Where are the electrons of Po⁶⁺?

The polonium ion Po⁶⁺ has 78 electrons and a fixed nucleus, with H = Σᵢ(−½∇ᵢ² − 84/rᵢ) + W (continuum, nonrelativistic, atomic units), where W sums 1/rᵢⱼ over 3003 pairs. Let n count the electrons within R of the nucleus. Bound ⟨n⟩ in an exact ground state, of energy E, for R = 0.024, 0.083, 0.22, 0.68 and 1.7 bohr.

Bounds are rounded outwards (lower ones down, upper ones up). The gap and percentages come from the printed numbers.

The Hartree–Fock determinant [Xe] 4f¹⁴ 5d¹⁰ ¹S gives E ≤ −20669. So for any number t, a lower bound L on H + tn gives, in the ground state, t⟨n⟩ ≥ L − E ≥ L + 20669. Smearing the 78 electrons to Gaussians of width s lowers their repulsion, and their difference from a screening charge (charges q shaped like exp(−r²/a²)) has a positive Coulomb energy. Dropping that square gives Onsager's inequality W ≥ Σᵢu(rᵢ) − D, with u(r) = maxₛ[Σq erf(r/√(a² + s²))/r − 1/(√(2π)s)] and D = ΣΣqq′/√(π(a² + a′²)). That leaves independent electrons, whose lowest levels we add up. At t = 0, (q, a) = (3.7, 0.025), (14.4, 0.091), (33.4, 0.28), (26.1, 0.77) gives D ≤ 7935.30 (the unrounded sum of self-energies near 218, 909, 1589, 353 and cross terms near 637, 496, 141, 1843, 547, 1201). At a few radii, with one term for each Gaussian and the smeared electron's self-energy last, adding the terms as rounded:

r | best s | u(r) | screened charge 84 − ru
0.01 | 0.013 | 142 + 176 + 134 + 38 − 31 = 459 | 79.4
0.03 | 0.017 | 104 + 170 + 134 + 38 − 23 = 423 | 71.3
0.1 | 0.037 | 36.9 + 122.4 + 128.1 + 38.0 − 10.8 = 314.6 | 52.5
0.3 | 0.087 | 12.3 + 48.0 + 94.9 + 36.2 − 4.6 = 186.8 | 28.0
1 | 0.31 | 3.70 + 14.40 + 33.38 + 23.79 − 1.29 = 73.98 | 10.0
3 | 1.2 | 1.23 + 4.80 + 11.13 + 8.67 − 0.33 = 25.50 | 7.5

Lower bounds on the filled levels of −½∇² − 84/r + u are 1s² −3082.88, 2s² −529.59, 2p⁶ −512.23, 3s² −131.66, 3p⁶ −123.01, 3d¹⁰ −106.45, 4s² −33.14, 4p⁶ −29.21, 4d¹⁰ −21.82, 4f¹⁴ −11.69, 5s² −8.52, 5p⁶ −7.09, 5d¹⁰ −4.66, so E ≥ −13093.78 − 7935.30 ≥ −21030. That gap, 361 or 1.7% of the upper bound's size, gets divided by t, so t can't be small, while a large t distorts the atom.

The term tn is a barrier of radius R for t > 0, which bounds the count from below, and a well for t < 0, which bounds it from above. The screening is refitted each time. The table has the best t tried from a round series, and, if that gives information, a smaller and a larger one.

R | t | L | count
0.024 | 700 | −19688 | ≥ 1.4
0.024 | 1500 | −18319 | ≥ 1.5
0.024 | 3000 | −16320 | ≥ 1.4
0.024 | −700 | −22516 | ≤ 2.7
0.024 | −1500 | −24428 | ≤ 2.6
0.024 | −3000 | −28910 | ≤ 2.8
0.083 | 150 | −19584 | ≥ 7.2
0.083 | 300 | −18290 | ≥ 7.9
0.083 | 700 | −15801 | ≥ 6.9
0.083 | −150 | −22640 | ≤ 13.2
0.083 | −300 | −24451 | ≤ 12.7
0.083 | −700 | −30397 | ≤ 13.9
0.22 | 50 | −19687 | ≥ 19.6
0.22 | 100 | −18469 | ≥ 22.0
0.22 | 200 | −16620 | ≥ 20.2
0.22 | −50 | −22505 | ≤ 36.8
0.22 | −100 | −24172 | ≤ 35.1
0.22 | −200 | −28095 | ≤ 37.2
0.68 | 20 | −19877 | ≥ 39.6
0.68 | 50 | −18486 | ≥ 43.6
0.68 | 100 | −16903 | ≥ 37.6
0.68 | −30 | −22994 | ≤ 77.5
0.68 | −70 | −25948 | ≤ 75.5
0.68 | −150 | −32101 | ≤ 76.3
1.7 | 15 | −19995 | ≥ 44.9
1.7 | 30 | −19115 | ≥ 51.8
1.7 | 70 | −17261 | ≥ 48.6
1.7 | −700 | −75624 | ≤ 78.6 (no information)

For the barrier of height 100 and radius 0.22, (q, a) = (3.3, 0.024), (11, 0.081), (36.4, 0.31), (26.9, 0.83) gives D ≤ 6928.77 and, per electron, the lower bounds 1s² −3023.20, 2s² −463.67, 2p⁶ −447.74, 3s² −93.03, 3p⁶ −81.12, 3d¹⁰ −56.76, 4s² −27.63, 4p⁶ −23.68, 4d¹⁰ −16.60, 4f¹⁴ −12.83, 5s² −7.77, 5p⁶ −6.42, 5d¹⁰ −4.23, so H + tn ≥ −11539.88 − 6928.77 ≥ −18469. Hence ⟨n⟩ ≥ (−18469 + 20669)/100 ≥ 22.0. Keeping the screening of t = 0 would give only 20.7.

For the well of depth 100 and radius 0.22, (q, a) = (4, 0.026), (15.5, 0.099), (33.4, 0.22), (24.7, 0.75) gives D ≤ 9257.09 and, per electron, the lower bounds 1s² −3141.75, 2s² −591.31, 2p⁶ −573.10, 3s² −182.96, 3p⁶ −177.12, 3d¹⁰ −165.66, 4s² −33.18, 4p⁶ −29.00, 4f¹⁴ −25.52, 4d¹⁰ −22.04, 5s² −8.44, 5p⁶ −7.02, 5d¹⁰ −4.79, so H + tn ≥ −14914.90 − 9257.09 ≥ −24172. Hence ⟨n⟩ ≤ (−24172 + 20669)/(−100) ≤ 35.1. Keeping the screening of t = 0 would give only 36.7.

Taking the best rows, and that the count lies between 0 and 78:

R | subshells with ⟨r⟩ < R | determinant's count | certified count | enclosed charge 84 − ⟨n⟩
0.024 | 1s | 2.0 | 1.5 to 2.6 | 81.4 to 82.5
0.083 | 1s 2s 2p | 10.0 | 7.9 to 12.7 | 71.3 to 76.1
0.22 | 1s 2s 2p 3s 3p 3d | 27.7 | 22.0 to 35.1 | 48.9 to 62.0
0.68 | 1s 2s 2p 3s 3p 3d 4s 4p 4d 4f | 60.1 | 43.6 to 75.5 | 8.5 to 40.4
1.7 | 1s 2s 2p 3s 3p 3d 4s 4p 4d 4f 5s 5p 5d | 77.0 | 51.8 to 78.0 | 6.0 to 32.2

The intervals span 55%, 48%, 47%, 53% and 34% of the determinant's counts. On average at most 26.2 electrons lie beyond 1.7 bohr.